Replacing the long-range repulsion in 4-pyrone by a short-range lower bound

The molecule is C₅H₄O₂, with the SMILES O=C1C=COC=C1. Its seven heavy atoms, numbered in that order, have one π orbital each, and the seven bonds are 1–2–…–7 and 2–7. The Hamiltonian is H = −t Σ hᵢⱼ + Σ εᵢnᵢ + U Σ nᵢ↑nᵢ↓ + Σ Vᵢⱼ(nᵢ − zᵢ)(nⱼ − zⱼ), where hᵢⱼ = Σσ (c†ᵢσ cⱼσ + h.c.) hops along a bond. Here t = 2.4 eV and U = 11.26 eV. The site energy εᵢ is −4 eV on oxygen 1, −12 eV on oxygen 5, and 0 elsewhere. The core charge zᵢ is 2 on atom 5, and 1 elsewhere. The geometry is idealized as flat, with bonds of 1.4 Å, regular rings and radial bonds from the rings. The last sum has each pair of atoms once. At r Å apart, Vᵢⱼ is Ohno's form U/√(1 + (Ur/14.4)²) rounded to 0.01 eV, which at the shortest distances gives 7.59 eV at 1.40 Å, 5.25 eV at 2.425 Å and 4.68 eV at 2.80 Å.

E₀ is the lowest energy of this finite Pariser–Parr–Pople model with eight π electrons. How much of the repulsion can a short-range model keep, while staying below it as an operator?

Bounds are rounded outwards (lower ones down, upper ones up), and the uniform repulsion W is rounded down. Errors come from the printed numbers.

Up to one-body terms the repulsion is ½Σᵢⱼ Vᵢⱼnᵢnⱼ, with Vᵢᵢ = U. Its rows for inequivalent atoms are:
atom 1: 11.26, 7.59, 5.25, 3.67, 3.28, 3.67, 5.25
atom 2: 7.59, 11.26, 7.59, 5.25, 4.68, 5.25, 7.59
atom 3: 5.25, 7.59, 11.26, 7.59, 5.25, 4.68, 5.25
atom 4: 3.67, 5.25, 7.59, 11.26, 7.59, 5.25, 4.68
atom 5: 3.28, 4.68, 5.25, 7.59, 11.26, 7.59, 5.25

Put xᵢ = nᵢ − ρᵢ, with ρ = (1.55, 0.73, 1.01, 1.01, 1.68, 1.01, 1.01) rounded from the symmetry-averaged density of H's numerical ground state, so that Σxᵢ = 0; all eigenvalues below are on such neutral vectors. If V − W is positive semidefinite on them, dropping ½x·(V − W)x can only lower the energy. This is Onsager's argument, and it leaves the repulsion W and a one-body potential. The simpler model's ground state, tried in the full H, also gives an upper bound. A uniform on-site W can be as large as V's least eigenvalue, 1.843 eV, whose charge pattern is (0.12, −0.52, 0.40, −0.37, 0.35, −0.37, 0.40). With W = 1.84 eV, the dropped term's mean in H's numerical ground state is spread over V's eigenvectors as follows.

eigenvalue v | ⟨x²⟩ along it | ½(v − 1.84)⟨x²⟩
1.843 | 0.7178 | 0.001
2.764 | 0.4698 | 0.217
3.100 | 0.6649 | 0.419
5.253 | 0.3493 | 0.596
8.920 | 0.1382 | 0.489
11.455 | 0.1790 | 0.861

A small semidefinite program then chooses, for each of two ranges, a W that is positive semidefinite on neutral vectors and makes that mean nearly least, and V − W ⪰ 0 is checked exactly after rounding. The table has one entry of each symmetry class where some W isn't 0.

atom or pair | V | W on-site | W up to one bond
1 | 11.26 | 6.56 | 5.16
2 | 11.26 | 0.38 | 1.22
3 | 11.26 | 2.67 | 5.90
4 | 11.26 | 2.02 | 5.91
5 | 11.26 | 1.16 | 1.90
1–2 | 7.59 | 0 | −0.45
2–3 | 7.59 | 0 | 0.56
3–4 | 7.59 | 0 | 2.82
4–5 | 7.59 | 0 | 0.74

Each interacting model's energy is certified by Cholesky factorization in every spin sector, in about 0.09 s. The best determinant found gives −30.666 eV, which is 0.773 eV above the last row's upper bound. Errors are measured from that bound, as shares of this correlation energy.

W | largest eigenvalue of V − W | dropped term's mean in H's state | Σ⟨nᵢ↑nᵢ↓⟩ in the simpler model | E₀ ≥ | E₀ ≤ | lower bound's error
none (Hartree) | 11.46 | 4.900 | 2.37 | −37.211 | −30.231 | 747%
uniform on-site | 9.62 | 2.583 | 2.26 | −34.377 | −30.963 | 380%
on-site | 9.08 | 1.897 | 2.25 | −33.688 | −30.930 | 291%
up to one bond | 7.97 | 0.731 | 2.19 | −32.287 | −31.273 | 110%
all of V | 0.00 | 0.000 | 2.17 | −31.440 | −31.439 | –

Cutting V off in the fluctuations x, while keeping the one-body potential, isn't safe. Taking U alone or U and the bonds' Vᵢⱼ as W leaves least eigenvalues of −9.42 and −10.10 eV in V − W, and gives energies of about −24.579 and −35.888 eV, the first of which is above E₀.